Masses 1, 2, 4 and 10 with charges 2, 3, 1 and 1 in a 3D trap, at coupling 0.2

In the 3D continuum (ħ = 1), with no exchange symmetry imposed,
H = p₁²/2 + p₂²/4 + p₃²/8 + p₄²/20 + r₁² + 3r₂²/2 + r₃²/2 + r₄²/2 + 1.2/r₁₂ + 0.4/r₁₃ + 0.4/r₁₄ + 0.6/r₂₃ + 0.6/r₂₄ + 0.2/r₃₄.
Bound the lowest energy E.

Final and intermediate bounds are rounded outwards (lower ones down, upper ones up), with their coefficients rounded in the safe direction. Gaps come from the printed bounds.

1. No repulsion. Dropping the positive repulsion leaves independent oscillators, so E ≥ (3/2)(√2 + √6/2 + 1/2 + √10/10) ≥ 5.182.

2. Tangents. By convexity in r², g/r ≥ 3g/(2d) − gr²/(2d³):
d = 1.5: 1.2/r₁₂ ≥ 1.2 − 0.356r₁₂²/2
d = 1.5: 0.4/r₁₃ ≥ 0.4 − 0.119r₁₃²/2
d = 1.4: 0.4/r₁₄ ≥ 0.4285 − 0.146r₁₄²/2
d = 1.4: 0.6/r₂₃ ≥ 0.6428 − 0.219r₂₃²/2
d = 1.3: 0.6/r₂₄ ≥ 0.6923 − 0.274r₂₄²/2
d = 1.3: 0.2/r₃₄ ≥ 0.2307 − 0.092r₃₄²/2
The potential is then at least 3.5943 + Σ Kᵢⱼrᵢ·rⱼ/2, with K = [1.379, 0.356, 0.119, 0.146; 0.356, 2.151, 0.219, 0.274; 0.119, 0.219, 0.57, 0.092; 0.146, 0.274, 0.092, 0.488].

3. A sum of squares. For symmetric B and the mass matrix M, Σ ‖(∇ⱼ + (Br)ⱼ)ψ‖²/(2mⱼ) ≥ 0 says that the kinetic energy plus r·BM⁻¹Br/2 is at least (3/2)Σ Bᵢᵢ/mᵢ. B = [1.16, 0.16, 0.07, 0.09; 0.16, 2.05, 0.15, 0.21; 0.07, 0.15, 1.47, 0.12; 0.09, 0.21, 0.12, 2.11] leaves
K − BM⁻¹B = [0.018565, 0.001885, −0.001005, 0.00371; 0.001885, 0.014115, −0.003595, −0.00446; −0.001005, −0.003595, 0.012185, 0.00053; 0.00371, −0.00446, 0.00053, 0.00904],
which is diagonally dominant, hence nonnegative. Dropping it, E ≥ 3.5943 + (3/2)(1.16 + 2.05/2 + 1.47/4 + 2.11/10) ≥ 7.739.

4. A Gaussian trial state. In exp(−r·Cr/20), ⟨pᵢ²⟩ = 0.15Cᵢᵢ, and each Cartesian component has the covariance 5C⁻¹. A component of rᵢⱼ has the variance σ² = 5(C⁻¹ᵢᵢ + C⁻¹ⱼⱼ − 2C⁻¹ᵢⱼ), and ⟨1/rᵢⱼ⟩ = √(2/π)/σ. Take C = [11, 2, 1, 1; 2, 19, 2, 3; 1, 2, 14, 1; 1, 3, 1, 19], whose leading minors are 11, 205, 2815, 51947, with C⁻¹ = [4845, −455, −269, −169; −455, 2884, −350, −413; −269, −350, 3789, −130; −169, −413, −130, 2815]/51947.
Kinetic energy: 0.075(11 + 19/2 + 14/4 + 19/10) = 1.9425
Trap: (15/2)(2·4845 + 3·2884 + 3789 + 2815)/51947 ≤ 3.6017
Repulsion: √(20778.8/π)·(1.2/√8639 + 0.4/√9172 + 0.4/√7998 + 0.6/√7373 + 0.6/√6525 + 0.2/√6864) ≤ 3.1222
So E ≤ 1.9425 + 3.6017 + 3.1222 ≤ 8.667.

Result: 7.739 ≤ E ≤ 8.667. The gap is 26.6% of the trial energy's rise above step 1, 3.485.

Second case. With no exchange symmetry imposed,
H = p₁²/2 + p₂²/4 + p₃²/8 + p₄²/20 + r₁² + 3r₂²/2 + r₃²/2 + r₄²/2 + 3/r₁₂ + 1/r₁₃ + 1/r₁₄ + 1.5/r₂₃ + 1.5/r₂₄ + 0.5/r₃₄.

1. No repulsion. As in the last case.

2. Tangents. By convexity in r², g/r ≥ 3g/(2d) − gr²/(2d³):
d = 1.7: 3/r₁₂ ≥ 2.6470 − 0.611r₁₂²/2
d = 1.8: 1/r₁₃ ≥ 0.8333 − 0.172r₁₃²/2
d = 1.7: 1/r₁₄ ≥ 0.8823 − 0.204r₁₄²/2
d = 1.6: 1.5/r₂₃ ≥ 1.4062 − 0.367r₂₃²/2
d = 1.6: 1.5/r₂₄ ≥ 1.4062 − 0.367r₂₄²/2
d = 2: 0.5/r₃₄ ≥ 0.375 − 0.063r₃₄²/2
The potential is then at least 7.55 + Σ Kᵢⱼrᵢ·rⱼ/2, with K = [1.013, 0.611, 0.172, 0.204; 0.611, 1.655, 0.367, 0.367; 0.172, 0.367, 0.398, 0.063; 0.204, 0.367, 0.063, 0.366].

3. A sum of squares. B = [0.97, 0.33, 0.1, 0.13; 0.33, 1.73, 0.29, 0.31; 0.1, 0.29, 1.15, 0.01; 0.13, 0.31, 0.01, 1.69] leaves
K − BM⁻¹B = [0.01346, −0.00583, −0.00173, 0.00453; −0.00583, 0.019015, −0.000535, 0.002835; −0.00173, −0.000535, 0.015315, 0.000485; 0.00453, 0.002835, 0.000485, 0.015415],
which is diagonally dominant, hence nonnegative. Dropping it, E ≥ 7.55 + (3/2)(0.97 + 1.73/2 + 1.15/4 + 1.69/10) ≥ 10.987.

4. A Gaussian trial state. Take C = [9, 4, 1, 1; 4, 17, 3, 4; 1, 3, 10, 1; 1, 4, 1, 12], whose leading minors are 9, 137, 1296, 14320, with C⁻¹ = [1779, −407, −55, −8; −407, 1051, −245, −296; −55, −245, 1515, −40; −8, −296, −40, 1296]/14320.
Kinetic energy: 0.075(9 + 17/2 + 10/4 + 12/10) = 1.59
Trap: (15/2)(2·1779 + 3·1051 + 1515 + 1296)/14320 ≤ 4.9871
Repulsion: √(5728/π)·(3/√3644 + 1/√3404 + 1/√3091 + 1.5/√3056 + 1.5/√2939 + 0.5/√2891) ≤ 6.3592
So E ≤ 1.59 + 4.9871 + 6.3592 ≤ 12.937.

Result: 10.987 ≤ E ≤ 12.937. The gap is 25.1% of the trial energy's rise above step 1, 7.755.

Third case. With no exchange symmetry imposed,
H = p₁²/2 + p₂²/4 + p₃²/8 + p₄²/20 + r₁² + 3r₂²/2 + r₃²/2 + r₄²/2 + 6/r₁₂ + 2/r₁₃ + 2/r₁₄ + 3/r₂₃ + 3/r₂₄ + 1/r₃₄.

1. No repulsion. Dropping the positive repulsion leaves independent oscillators, so E ≥ (3/2)(√2 + √6/2 + 1/2 + √10/10) ≥ 5.18.

2. Tangents. By convexity in r², g/r ≥ 3g/(2d) − gr²/(2d³):
d = 2.0414: 6/r₁₂ ≥ 4.408 − 0.706r₁₂²/2
d = 2.1: 2/r₁₃ ≥ 1.428 − 0.216r₁₃²/2
d = 2.03: 2/r₁₄ ≥ 1.477 − 0.240r₁₄²/2
d = 2: 3/r₂₃ ≥ 2.25 − 0.375r₂₃²/2
d = 2: 3/r₂₄ ≥ 2.25 − 0.375r₂₄²/2
d = 2: 1/r₃₄ ≥ 0.75 − 0.125r₃₄²/2
The potential is then at least 12.563 + Σ Kᵢⱼrᵢ·rⱼ/2, with K = [0.838, 0.706, 0.216, 0.24; 0.706, 1.544, 0.375, 0.375; 0.216, 0.375, 0.284, 0.125; 0.24, 0.375, 0.125, 0.26].

3. A sum of squares. B = [0.85, 0.41, 0.14, 0.17; 0.41, 1.63, 0.3, 0.31; 0.14, 0.3, 0.9, 0.15; 0.17, 0.31, 0.15, 1.27] leaves
K − BM⁻¹B = [0.02366, 0.00758, 0.00145, 0.00511; 0.00758, 0.01534, 0.00095, 0.00203; 0.00145, 0.00095, 0.01465, 0.0019; 0.00511, 0.00203, 0.0019, 0.016135],
which is diagonally dominant, hence nonnegative. Dropping it, E ≥ 12.563 + (3/2)(0.85 + 1.63/2 + 0.9/4 + 1.27/10) ≥ 15.58.

4. A Gaussian trial state. Take C = [8, 5, 2, 1; 5, 15, 3, 4; 2, 3, 7, 1; 1, 4, 1, 11], whose leading minors are 8, 95, 593, 5874, with C⁻¹ = [953, −297, −150, 35; −297, 561, −132, −165; −150, −132, 942, −24; 35, −165, −24, 593]/5874.
Kinetic energy: 0.075(8 + 15/2 + 7/4 + 11/10) ≤ 1.377
Trap: (15/2)(2·953 + 3·561 + 942 + 593)/5874 ≤ 6.543
Repulsion: √(2349.6/π)·(6/√2108 + 2/√2195 + 2/√1476 + 3/√1767 + 3/√1484 + 1/√1583) ≤ 10.934
So E ≤ 1.377 + 6.543 + 10.934 ≤ 18.86.

Result: 15.58 ≤ E ≤ 18.86. The gap is 24.0% of the trial energy's rise above step 1, 13.68.